Order of two Bloch levels at k = (0, 1/2) in an oblique lattice with plane group p2

A particle in the infinite continuum has H = −∇² + V, with

V = −0.2 C₁ − 0.1 C₂ − 0.1 C₃
C₁ = cos x
C₂ = cos(x − y)
C₃ = cos(x + y)

The coordinates are the phases bᵢ·r of the cell's reciprocal basis, so ∇² = ∂x² + 0.5∂x∂y + 2∂y², with energies in units of ħ²b₁²/2m. Reciprocal vectors G = (h, j) have integer entries, and |G|² = h² + 0.5hj + 2j².

At Bloch vector k = (0, 1/2), sector A is odd under (x, y) → (−x, −y). Sector B is even under (−x, −y). Bound their lowest levels, E_A and E_B, and Δ = E_B − E_A.

Bounds are rounded outwards (lower ones down, upper ones up). Percentages and bounds on Δ come from the printed numbers.

Term by term, V ≥ v = −(0.2×1 + 0.1×1 + 0.1×1) = −0.4.

Sector A has symmetrized waves of kinetic energy 0.5, 1.25, 1.75, …, of which nine are needed.

function | kinetic energy t | mean square
f₁ = sin(y/2) | 0.5 | 1/2
f₂ = sin(x − y/2) | 1.25 | 1/2
f₃ = sin(x + y/2) | 1.75 | 1/2
f₄ = sin(2x − y/2) | 4 | 1/2
f₅ = sin(3y/2) | 4.5 | 1/2
f₆ = sin(x − 3y/2) | 4.75 | 1/2
f₇ = sin(2x + y/2) | 5 | 1/2
f₈ = sin(x + 3y/2) | 6.25 | 1/2
f₉ = sin(2x − 3y/2) | 7 | 1/2

C₁f₁ = −(1/2) f₂ + (1/2) f₃
C₂f₁ = (1/2) f₂ − (1/2) f₆
C₃f₁ = −(1/2) f₃ + (1/2) f₈
Vf₁ = 0.05 f₂ − 0.05 f₃ + 0.05 f₆ − 0.05 f₈
C₁f₂ = −(1/2) f₁ + (1/2) f₄
C₂f₂ = (1/2) f₁ + (1/2) f₉
C₃f₂ = −(1/2) f₅ + (1/2) f₇
Vf₂ = 0.05 f₁ − 0.1 f₄ + 0.05 f₅ − 0.05 f₇ − 0.05 f₉

So f₁ has energy θ = 0.5, and squared couplings (after normalization) w₂ = 0.05² = 0.0025, w₃ = 0.05² = 0.0025, w₆ = 0.05² = 0.0025 and w₈ = 0.05² = 0.0025. Orthogonal to f₁ and f₂, H ≥ t + v ≥ 1.75 − 0.4 = 1.35. So E = 0.4926 is a lower bound if the Schur complement of H − E on f₁ and f₂ is nonnegative. Each other function lowers that by at most the product of its couplings over t + v − E, which leaves 1/2 × [[a, b], [b, c]], with
a = 0.0074 − 0.0025/0.8574 − 0.0025/3.8574 − 0.0025/5.3574 ≥ 0.00336
c = 0.7574 − 0.01/3.1074 − 0.0025/3.6074 − 0.0025/4.1074 − 0.0025/6.1074 ≥ 0.75247
b = 0.05
As a > 0 and ac ≥ b², E_A ≥ 0.4926. From above, f₁ + u f₂ has energy (0.5 + 0.1 u + 1.25 u²)/(1 + u²), and u = −0.066 gives E_A ≤ 0.4967.

Sector B starts at t = 0.5, 1.25, 1.75, …, of which nine are needed.

function | t | mean square
g₁ = cos(y/2) | 0.5 | 1/2
g₂ = cos(x − y/2) | 1.25 | 1/2
g₃ = cos(x + y/2) | 1.75 | 1/2
g₄ = cos(2x − y/2) | 4 | 1/2
g₅ = cos(3y/2) | 4.5 | 1/2
g₆ = cos(x − 3y/2) | 4.75 | 1/2
g₇ = cos(2x + y/2) | 5 | 1/2
g₈ = cos(x + 3y/2) | 6.25 | 1/2
g₉ = cos(2x − 3y/2) | 7 | 1/2

C₁g₁ = (1/2) g₂ + (1/2) g₃
C₂g₁ = (1/2) g₂ + (1/2) g₆
C₃g₁ = (1/2) g₃ + (1/2) g₈
Vg₁ = −0.15 g₂ − 0.15 g₃ − 0.05 g₆ − 0.05 g₈
C₁g₂ = (1/2) g₁ + (1/2) g₄
C₂g₂ = (1/2) g₁ + (1/2) g₉
C₃g₂ = (1/2) g₅ + (1/2) g₇
Vg₂ = −0.15 g₁ − 0.1 g₄ − 0.05 g₅ − 0.05 g₇ − 0.05 g₉

Here θ = 0.5, and w₂ = 0.15² = 0.0225, w₃ = 0.15² = 0.0225, w₆ = 0.05² = 0.0025 and w₈ = 0.05² = 0.0025. Keeping g₁ and g₂, with E = 0.4458 below 1.75 − 0.4:
a = 0.0542 − 0.0225/0.9042 − 0.0025/3.9042 − 0.0025/5.4042 ≥ 0.02821
c = 0.8042 − 0.01/3.1542 − 0.0025/3.6542 − 0.0025/4.1542 − 0.0025/6.1542 ≥ 0.79933
b = −0.15
As a > 0 and ac ≥ b², E_B ≥ 0.4458. From above, g₁ + u g₂ has energy (0.5 − 0.3 u + 1.25 u²)/(1 + u²), and u = 0.19 gives E_B ≤ 0.4712.

So far −0.0509 ≤ Δ ≤ −0.0214, which already puts B lower. Now let P project on a sector's n functions of least kinetic energy, listed above or not. Ritz's upper bound ignores the rest. Schur's lower bound keeps the couplings to them, but lowers V to −0.4 among them. Aronszajn's lowers W = V + 0.4 ≥ 0 to WP(PWP)⁻¹PW, and also bounds the second level, which Temple's inequality needs.

sector | n | Ritz (upper) | Schur | Aronszajn | Temple | (upper − best lower)/splitting | time
A | 1 | 0.500 | 0.489 | 0.489 | 0.472 | 27% | 4 ms
A | 3 | 0.4947 | 0.4935 | 0.4935 | 0.4880 | 3.0% | 3 ms
A | 7 | 0.49410 | 0.49362 | 0.49362 | 0.49074 | 1.2% | 3 ms
A | 16 | 0.49365741 | 0.49365739 | 0.49365739 | 0.49365713 | 4.9×10⁻⁵% | 4 ms
B | 1 | 0.500 | 0.422 | 0.433 | 0.385 | 165% | 3 ms
B | 3 | 0.4544 | 0.4529 | 0.4529 | 0.4468 | 3.7% | 3 ms
B | 7 | 0.45348 | 0.45299 | 0.45300 | 0.45031 | 1.2% | 3 ms
B | 16 | 0.45302886 | 0.45302882 | 0.45302882 | 0.45302842 | 9.8×10⁻⁵% | 4 ms

Hence −0.04062859 ≤ Δ ≤ −0.04062853, and B is lower. Among all the levels at this k (uncertified), E_A is band 2 and E_B is band 1.

First-order perturbation theory gives Δ = 0, missing the splitting. Second order gives 0.5 − 0.0025/0.75 − 0.0025/1.25 − 0.0025/4.25 − 0.0025/5.75 ≈ 0.4936436 for A, which is provably too low, by about 0.034% of |Δ|. For B it gives 0.5 − 0.0225/0.75 − 0.0225/1.25 − 0.0025/4.25 − 0.0025/5.75 ≈ 0.4509770, which is provably too low, by about 5.1% of |Δ|.

Against E_B ≈ 0.4530288, at n = 7 the Ritz value, 0.4534719, is 0.0004431 too high and the Schur bound, 0.4529975, is 0.0000313 too low. The omitted part of the state has mean kinetic energy 6.3 and mean potential −0.02 (uncertified), where the bound assumes −0.4. Giving every omitted function the least of their kinetic energies, 6.25, makes the Schur bound 0.4529924, which multiplies its error by 1.2.